A dilute three-dimensional Bose gas with a hard core and four repulsive steps

Spinless bosons fill space, with ħ = mass = 1 and a pair potential v(r) that is infinite for r < 0.2, 9 up to r = 0.3, 4 up to r = 0.6, 1 up to r = 0.8, 0.25 up to r = 1 and 0 beyond. We bound the ground-state energy per particle, e, in the thermodynamic limit, at the densities n = 0.00001, n = 2×10⁻⁷, n = 2×10⁻⁹ and n = 2×10⁻¹⁹.

Bounds on e are rounded outwards (lower ones down, upper ones up), and the gaps between them come from the printed numbers. Each k² is rounded down.

Solve ∇²f = vf outwards, with sinh(κr)/r and cosh(κr)/r, κ = √v: κ = 3 gives f′/f = 6.965 at r = 0.3, κ = 2 gives f′/f = 1.354 at r = 0.6, κ = 1 gives f′/f = 0.7659 at r = 0.8 and κ = 0.5 gives f′/f = 0.4736 at r = 1. Matching 1 − a/r gives the scattering length a = 0.4736/1.4736 = 0.3214. Energies marked * are in units of the dilute limit, 2πna.

Dyson's lemma. If −∇²f + vf = k²f has f > 0 and f′ ≥ 0 up to R, then integrating along rays in the other particles' Voronoi cells gives H ≥ k²X/2, where X counts the particles with a neighbour within R. The others form a packing, so their share is at most √2/(nR³) (Hales), and e ≥ k²(1 − share)/2.

From above, take such an f with f′(b) just above 0, scaled to 1 from b on. Its product over pairs has e = (n/2)∫g(v − ½∇²ln f) (Jackson–Feenberg). The bracket is nonnegative, and as f ≤ 1 the pair distribution obeys g ≤ f²/(1 − h)², with h = n∫(1 − f²). So e ≤ e₂/(1 − h)², where e₂ = (n/2)∫(f′² + vf²).

Quantity | n = 0.00001 | n = 2×10⁻⁷ | n = 2×10⁻⁹ | n = 2×10⁻¹⁹
na³ | 3.32×10⁻⁷ | 6.64×10⁻⁹ | 6.64×10⁻¹¹ | 6.64×10⁻²¹
R | 66 | 230 | 1100 | 2.6×10⁶
k² | 0.00000338 | 7.94×10⁻⁸ | 7.24×10⁻¹⁰ | 5.48×10⁻²⁰
packed share | 0.492 | 0.581 | 0.531 | 0.402
e* ≥ | 0.0425 | 0.0411 | 0.0420 | 0.0405
b | 20 | 80 | 400 | 800000
h | 0.00326 | 0.00104 | 0.000260 | 1.04×10⁻⁷
e₂* | 1.0196 | 1.00483 | 1.00096 | 1.0000
e* ≤ | 1.0263 | 1.0070 | 1.0015 | 1.0001

Cells (Lieb–Yngvason). In Neumann cells of side ℓ, keep a share η of the kinetic energy, with gap Δ = ηπ²/(2ℓ²), and turn the rest into UX, with U = (1 − η)k²/2. In the constant state |0⟩ of p particles, let q be the chance that a pair is within R, and q₀ ≤ 1 its value without walls. Then ⟨X⟩ ≥ x = p(q/q₀)(1 − (1 − q₀)^(p−1)), and counting pairs gives ⟨X²⟩/⟨X⟩ ≤ w = min(p, p(p − 1)q[2 + (p − 2)(4q₀ + (p − 3)q)]/x). Since X ≥ X|0⟩⟨0|X/⟨X⟩, the cell's energy Eₚ is at least the smaller root of E² − (Δ + Uw)E + ΔUx, and E₁ = 0. If Eₚ ≥ μp − c up to a p at which Eₚ ≥ μp, superadditivity extends that to all p, and e ≥ μ − c/(nℓ³). The tables show a few p, and their x, w and Eₚ* use unrounded inputs.

n = 0.00001: ℓ = 66, R = 21, k² = 0.000107 and η = 0.27 give Δ* = 15.1, U* = 1.93 and q = 0.09168. Take μ* = 0.4818.
p | 2 | 3 | 7 | 11
x | 0.1834 | 0.5130 | 2.763 | 5.720
w | 2.000 | 2.723 | 7.000 | 11.00
Eₚ* | 0.2868 | 0.7648 | 3.172 | 5.402
Eₚ* − μ*p | −0.6768 | −0.6806 | −0.2006 | 0.1022
The worst of all p ≤ 11 is p = 3, so e* ≥ 0.4818 − 0.6806/2.87496, which certifies 0.245.

n = 2×10⁻⁷: ℓ = 290, R = 61, k² = 0.00000428 and η = 0.25 give Δ* = 36.3, U* = 3.97 and q = 0.03040. Take μ* = 0.6883.
p | 2 | 5 | 9 | 13
x | 0.06081 | 0.5734 | 1.913 | 3.847
w | 2.000 | 2.810 | 5.000 | 8.703
Eₚ* | 0.1992 | 1.812 | 5.439 | 8.965
Eₚ* − μ*p | −1.1774 | −1.6295 | −0.7557 | 0.0171
The worst of all p ≤ 13 is p = 5, so e* ≥ 0.6883 − 1.6295/4.8778, which certifies 0.354.

n = 2×10⁻⁹: ℓ = 1700, R = 250, k² = 6.18×10⁻⁸ and η = 0.18 give Δ* = 76.1, U* = 6.27 and q = 0.01123. Take μ* = 0.9483.
p | 2 | 4 | 9 | 18 | 27
x | 0.02245 | 0.1329 | 0.7716 | 3.092 | 6.698
w | 2.000 | 2.158 | 2.980 | 6.162 | 11.85
Eₚ* | 0.1211 | 0.7137 | 4.060 | 14.77 | 25.63
Eₚ* − μ*p | −1.7755 | −3.0795 | −4.4747 | −2.2994 | 0.0259
The worst of all p ≤ 27 is p = 9, so e* ≥ 0.9483 − 4.4747/9.826, which certifies 0.492.

n = 2×10⁻¹⁹: ℓ = 9.1×10⁶, R = 300000, k² = 3.57×10⁻¹⁷ and η = 0.026 give Δ* = 3840, U* = 43.0 and q = 0.0001446. Take μ* = 1.788.
p | 2 | 75 | 150 | 382 | 614
x | 0.0002892 | 0.7980 | 3.196 | 20.45 | 51.99
w | 2.000 | 2.819 | 5.293 | 23.71 | 59.06
Eₚ* | 0.01217 | 33.59 | 134.3 | 841.1 | 1930
Eₚ* − μ*p | −3.56383 | −100.51 | −133.9 | 158.084 | 832.168
The worst of all p ≤ 614 is p = 150, so e* ≥ 1.788 − 133.9/150.7142, which certifies 0.899.

Result | n = 0.00001 | n = 2×10⁻⁷ | n = 2×10⁻⁹ | n = 2×10⁻¹⁹
e* ≥, cells reoptimized for Temple's Ux(Δ − Uw)/(Δ − Ux) | 0.216 | 0.314 | 0.472 | 0.898
best gap/upper bound | 76% | 65% | 51% | 10%